Building a superpotential for a power plus a logarithm, one function at a time

In the continuum in three dimensions, H = −∇² + V(r) (ħ = 1, mass ½), with V(r) = r² + 4 ln r. Bound the lowest level E with ℓ = 0 and with ℓ = 1 by factorizing H. Errors are relative to the kinetic energy.

Bounds are rounded outwards (lower ones down, upper ones up). Errors come from the printed numbers, unless stated otherwise.

For ℓ = 0 and any φ(r), let A = d/dr − 1/r + φ. On reduced radial functions H = A†A + L, where L = V + φ′ + 2φ/r − φ², so E ≥ inf L (Barta), as A†A ≥ 0. If the solution of Au = 0 has a finite norm and energy, it gives the upper bound ⟨L⟩. Maximizing inf L is a convex problem. Of 33 candidate terms, each step adds the one that does best and can be rounded and proved in interval arithmetic, with near ties going to the shorter formula. A few of the others, picked by rank, are compared with it, using unrounded and uncertified optima. The tables give each step's bounds, L at a few radii, and the time to round and prove the lower bound. Errors are measured from the middle of the node count's interval.

1. Alone, √r leaves an error of 7.0%. Using √(0.2 + r) instead would make it 2.2 times as large, and using a constant instead would make it 7.0 times as large. With φ = 1.8√r, L = 4.5/√r − 3.24r + r² + 4 ln r ≥ 2.17, tightest at r ≈ 0.68. Here u = r exp(−1.2r^(3/2)).
2. Adding r removes 84% of the error. That gain would be 93% as large with r/√(4 + r²), under 1% with 1/(2 + r) and under 1% with 1/r. With φ = 1.54√r + 0.328r, L = 3.85/√r + 0.984 − 2.3716r − 1.01024r^(3/2) + 0.892416r² + 4 ln r ≥ 2.336, tightest at r ≈ 0.50 and 1.3. Here u = r exp(−77r^(3/2)/75 − 0.164r²).
3. Adding r/√(0.25 + r²) removes 66% of the error. That gain would be 52% as large with r/(0.04 + r²), 1.5% with 1/(1 + r) and under 1% with 1/r. With φ = 1.2√r + 0.456r + 0.228r/√(0.25 + r²), L = 3/√r + 1.368 − 1.44r − 1.0944r^(3/2) + 0.792064r² + 4 ln r + 0.684/√(0.25 + r²) − 0.5472r^(3/2)/√(0.25 + r²) − 0.207936r²/√(0.25 + r²) − 0.051984r²/(0.25 + r²) − 0.228r²/(0.25 + r²)^(3/2) ≥ 2.357, tightest at r ≈ 0.30 and 1.0.
4. Adding r/√(0.04 + r²) removes 70% of the error. That gain would be 95% as large with r/(0.04 + r²). With φ = 0.92√r + 0.593r + 0.293r/√(0.25 + r²) + 0.0877r/√(0.04 + r²), φ′ = 0.46/√r + 0.593 + 0.586/(1 + 4r²)^(3/2) + 0.4385/(1 + 25r²)^(3/2) and L ≥ 2.3646, tightest at r ≈ 0.65 and 1.5.
5. Adding r e^(−4r²) removes 73% of the error. That gain would be 98% as large with r/(1 + r²). With φ = 0.8√r + 0.6443r + 0.3114r/√(0.25 + r²) + 0.1413r/√(0.04 + r²) − 0.0242r e^(−4r²), φ′ = 0.4/√r + 0.6443 + 0.6228/(1 + 4r²)^(3/2) + 0.7065/(1 + 25r²)^(3/2) + 0.0242(8r² − 1)e^(−4r²) and L ≥ 2.36701, tightest at r ≈ 0.43, 0.86 and 1.6.

A validated node count gives 2.36788622 < E < 2.36788623, with a kinetic energy near 2.82.
step | lower | error | upper | error | L(0.1) | L(0.43) | L(0.78) | L(1.2) | L(2) | time
1 | 2.17 | 7.0% | 2.3770 | 0.32% | 4.71 | 2.28 | 2.18 | 2.39 | 3.47 | 9 ms
2 | 2.336 | 1.1% | 2.36829 | 0.014% | 3.688 | 2.340 | 2.347 | 2.339 | 2.448 | 20 ms
3 | 2.357 | 0.39% | 2.367956 | 0.0025% | 2.758 | 2.362 | 2.359 | 2.359 | 2.479 | 50 ms
4 | 2.3646 | 0.12% | 2.3678912 | 0.00018% | 2.4521 | 2.3679 | 2.3655 | 2.3668 | 2.3867 | 0.1 s
5 | 2.36701 | 0.031% | 2.3678876 | 0.000049% | 2.37418 | 2.36703 | 2.36709 | 2.36772 | 2.37709 | 0.2 s

Refitting without one term multiplies the final unrounded error by ∞ (√r), 29 (r), 29 (r/√(0.25 + r²)), 7.6 (r/√(0.04 + r²)) and 3.7 (r e^(−4r²)). At step 5 the dual optimum (uncertified), the lowest-energy distribution that these terms can't rule out, puts probabilities 0.032, 0.281, 0.527 and 0.160 at r ≈ 0.143, 0.424, 0.853 and 1.55. Its ⟨r⟩ ≈ 0.821 and ⟨V⟩ ≈ −0.449 compare with the true 0.821 and −0.451.

For ℓ = 1, L = V + φ′ + 4φ/r − φ².

1. Alone, √r leaves an error of 8.2%. Using √(0.2 + r) instead would make it 1.4 times as large, and using a constant instead would make it 3.6 times as large. With φ = 1.7√r, L = 7.65/√r − 2.89r + r² + 4 ln r ≥ 5.68, tightest at r ≈ 1.2. Here u = r² exp(−17r^(3/2)/15).
2. Adding r removes 97% of the error. That gain would be 95% as large with r/√(25 + r²). With φ = 1.05√r + 0.5848r, L = 4.725/√r + 2.924 − 1.1025r − 1.22808r^(3/2) + 0.65800896r² + 4 ln r ≥ 5.9743, tightest at r ≈ 0.80 and 1.5. Here u = r² exp(−0.7r^(3/2) − 0.2924r²).
3. Adding r e^(−r²) removes 60% of the error. That gain would be 86% as large with r/(1 + r²). With φ = 0.98√r + 0.6388r + 0.0424r e^(−r²), L = 4.41/√r + 3.194 − 0.9604r − 1.252048r^(3/2) + 0.59193456r² + 4 ln r + 0.212e^(−r²) − 0.083104r^(3/2) e^(−r²) − 0.13897024r²e^(−r²) − 0.00179776r²e^(−2r²) ≥ 5.9795, tightest at r ≈ 0.98.

A validated node count gives 5.9829425 < E < 5.9829426, with a kinetic energy near 3.70.
step | lower | error | upper | error | L(0.3) | L(0.79) | L(1.2) | L(1.7) | L(2) | time
1 | 5.68 | 8.2% | 6.005 | 0.60% | 8.37 | 6.01 | 5.68 | 5.97 | 6.40 | 6 ms
2 | 5.9743 | 0.23% | 5.983001 | 0.0016% | 6.261 | 5.9745 | 5.9768 | 5.9757 | 5.9912 | 20 ms
3 | 5.9795 | 0.093% | 5.982957 | 0.00039% | 6.159 | 5.9798 | 5.9799 | 5.9808 | 5.9799 | 40 ms

At step 3 the dual optimum (uncertified), the lowest-energy distribution that these terms can't rule out, puts probabilities 0.73 and 0.27 at r ≈ 0.946 and 1.98. Its ⟨r⟩ ≈ 1.23 and ⟨V⟩ ≈ 2.29 compare with the true 1.23 and 2.28.

These factorizations alone put the excitation energy between 3.6116 and 3.6160.